Building the Kantorovich potential of three electrons on 8 sites of a simple cubic lattice

A finite lattice model has three electrons, at most one per site. The sites are A (1,1,0), B (1,2,0), C (1,0,1), D (1,1,1), E (0,2,1), F (1,2,1), G (1,0,2), H (1,1,2). The softened Coulomb pair energy 200/√(r² + 1) is rounded to w = 141, 115, 100, 89, 82, 76, 67 at squared distances r² = 1, 2, 3, 4, 5, 6, 8. The mean occupations are ρ = A 0.15, B 0.25, C 0.15, D 0.35, E 0.25, F 0.8, G 0.25, H 0.8. A plan is a mixture of configurations (lists of occupied sites) with these means, and V is the least mean repulsion of any plan. No quantum state with these occupations has less.

The pair energies are
    B   C   D   E   F   G   H
A 141 115 141 100 115  82  89
B      82 115 115 141  67  82
C         141  82  89 141 115
D             115 141 115 141
E                 141  76 100
F                      82 115
G                         141

Given any potential u on the sites, call a configuration's repulsion minus its sum of u its net energy. If c is the lowest of the 56 net energies, averaging gives V ≥ c + Σ u_i ρ_i. Start from the Hartree potential Σ_{j≠i} w_ij ρ_j, rounded: u = A 311, B 298, C 306, D 354, E 308, F 263, G 288, H 253. The lowest is AEG, with c = 258 − 311 − 308 − 288 = −649, so V ≥ −649 + 852.75 = 203.75.

If every lowest configuration has at most k electrons in a set S, but ρ(S) > k, raising u on S by δ gains δ(ρ(S) − k), until a fuller configuration ties. Each step scans many sets for an S with a large gain. It lists the configurations that are lowest, then one that ties with them soonest and its present net energy.
1. S = FH has ρ = 1.6 but gets none from AEG. AEH has 1 there, at 289 − 311 − 308 − 253 = −583, so δ = 66. Now u = (311, 298, 306, 354, 308, 329, 288, 319), c = −649, V ≥ 309.35.
2. S = DFH has ρ = 1.95 but gets at most 1 from AEG, AEH, AFG. AFH has 2 there, at 319 − 311 − 329 − 319 = −640, so δ = 9. Now u = (311, 298, 306, 363, 308, 338, 288, 328), c = −658, V ≥ 317.9.
3. S = BEFGH has ρ = 2.35 but gets 2 from AEH, AFG, AFH. BEH has 3 there, at 297 − 298 − 308 − 328 = −637, so δ = 21. Now u = (311, 319, 306, 363, 329, 359, 309, 349), c = −700, V ≥ 325.25.
4. S = DEFH has ρ = 2.2 but gets at most 2 from AEH, AFG, AFH, BEH. DEH has 3 there, at 356 − 363 − 329 − 349 = −685, so δ = 15. Now u = (311, 319, 306, 378, 344, 374, 309, 364), c = −730, V ≥ 328.25.
5. S = BDFGH has ρ = 2.45 but gets at most 2 from AEH, AFH, BEH, DEH. BDH has 3 there, at 338 − 319 − 378 − 364 = −723, so δ = 7. Now u = (311, 326, 306, 385, 344, 381, 316, 371), c = −744, V ≥ 331.4.
6. S = CGH has ρ = 1.2 but gets 1 from AFH, BDH, BEH, DEH, DFG. CFH has 2 there, at 319 − 306 − 381 − 371 = −739, so δ = 5. Now u = (311, 326, 311, 385, 344, 381, 321, 376), c = −749, V ≥ 332.4.
7. S = GH has ρ = 1.05 but gets 1 from AFH, BDH, BEH, CFH, DEH, DFG. FGH has 2 there, at 338 − 381 − 321 − 376 = −740, so δ = 9. Now u = (311, 326, 311, 385, 344, 381, 330, 385), c = −758, V ≥ 332.85.
8. S = BF has ρ = 1.05 but gets at most 1 from AFH, BDH, BEH, CFH, DEH, DFG, FGH. BFH has 2 there, at 338 − 326 − 381 − 385 = −754, so δ = 4. Now u = (311, 330, 311, 385, 344, 385, 330, 385), c = −762, V ≥ 333.05.
9. S = DEFH has ρ = 2.2 but gets 2 from AFH, BDH, BEH, BFH, CFH, DFG, FGH. DEH has 3 there, at 356 − 385 − 344 − 385 = −758, so δ = 4. Now u = (311, 330, 311, 389, 348, 389, 330, 389), c = −770, V ≥ 333.85.

The lowest configurations can now be mixed into ρ, and such a plan attains the bound:
probability | configuration | repulsion | sum of u
0.2 | BFH | 141 + 82 + 115 = 338 | 1108
0.2 | DFG | 141 + 115 + 82 = 338 | 1108
0.15 | AFH | 115 + 89 + 115 = 319 | 1089
0.15 | CFH | 89 + 115 + 115 = 319 | 1089
0.15 | DEH | 115 + 141 + 100 = 356 | 1126
0.05 | BEH | 115 + 82 + 100 = 297 | 1067
0.05 | EFH | 141 + 100 + 115 = 356 | 1126
0.05 | FGH | 82 + 115 + 141 = 338 | 1108
Hence V = 0.2·338 + 0.2·338 + 0.15·319 + 0.15·319 + 0.15·356 + 0.05·297 + 0.05·356 + 0.05·338 = 333.85, which is 92.33 below the mean field, Σ_{i<j} w_ij ρ_i ρ_j ≈ 426.18. Relative to that 92.33, the gap was 141% initially, 17% after step 2, 2.7% after step 5, 1.1% after step 7 and 0.87% after step 8.